Temple and Schur bounds for Ni₄ as a butterfly

All 4 sites are Ni²⁺ (s = 1). H = Σ J Sᵢ·Sⱼ over 5 bonds (model values, cm⁻¹):
J = 5 on 1–2
J = −5 on 2–3, 2–4
J = 4 on 1–3, 1–4
Bound E(S), the lowest energy of total spin S, and find the ground state's spin.

Bounds are rounded outwards (lower ones down, upper ones up), and the squared elements w and the terms of Schur's sum are rounded up. Errors and differences come from the printed numbers.

With S(…) summing spins, H is H₀ = −5 S₂·S(3,4) + 4 S₁·S(2,3,4) plus V = S₁·S₂. If S(3,4) and S(2,3,4) have spins a and b, H₀ has Kambe's levels ε = 2.5 a(a+1) − 4.5 b(b+1) + 2 S(S+1) + 1. Also S₁·S₂ ≥ −1×(1 + 1) = −2.

By Weyl, a sector's nth level is at least its nth ε − 2; ρ is this bound for n = 2. Its first Kambe state has ⟨H⟩ = η ≥ E, where each bond of V adds J × projection factors × the dot product of the groups it joins. V's squared elements w to other states follow from 6j symbols, and only nonzero ones are listed. Temple gives E ≥ η − Σw/(ρ − η) if η < ρ. The Schur complement gives E ≥ L if L < ρ and Σ w/(ε − 2 − L) ≤ η − L.

S = 2, 6 multiplets: (a, b) = (2, 3) at ε = −26, (1, 2) at −9, (2, 2) at 1, (0, 1) at 4, …
  η = −26 + 1×(1/3)×(−4) = −82/3, between −27.33334 and −27.33333, and ρ = −11.
  To (2, 2) at 1: w < 0.6223
  Temple: E ≥ −27.33334 − 0.6223/16.33333 ≥ −27.3715.
  Schur: L = −27.357 works, as 0.6223/26.357 ≤ 0.02362 ≤ 0.02366.

S = 1, 6 multiplets: (a, b) = (1, 2) at ε = −17, (2, 2) at −7, (0, 1) at −4, (1, 1) at 1, …
  η = −17 + 1×(1/2)×(−3) = −18.5, and ρ = −9.
  To (1, 1) at 1: w < 0.4167
  Temple: E ≥ −18.5 − 0.4167/9.5 ≥ −18.5439.
  Schur: L = −18.5238 works, as 0.4167/17.5238 ≤ 0.02378 ≤ 0.0238.

Diagonalization certifies −27.3554299 ≤ E(2) ≤ −27.3554298. Errors from that upper end, relative to η − E ≈ −27.33333 + 27.3554298 = 0.0220998, with Schur and Ritz keeping the lowest Kambe states exactly:
  Weyl: ≥ −28 (2917%)
  Temple: ≥ −27.3715 (73%)
  1 to 2 states: ≥ −27.357 (7.1%), ≤ −27.33333 (100%)
  3 states: ≥ −27.3554307 (<0.01%), ≤ −27.355406 (0.11%)

For other spins Weyl gives E(3) ≥ −16 from (2, 3), E(0) ≥ −10 from (0, 1), E(4) ≥ 0 from (2, 3). So S = 2 is lowest, by between −18.5238 + 27.3554298 = 8.8316298 and −18.5 + 27.3554299 = 8.8554299 cm⁻¹.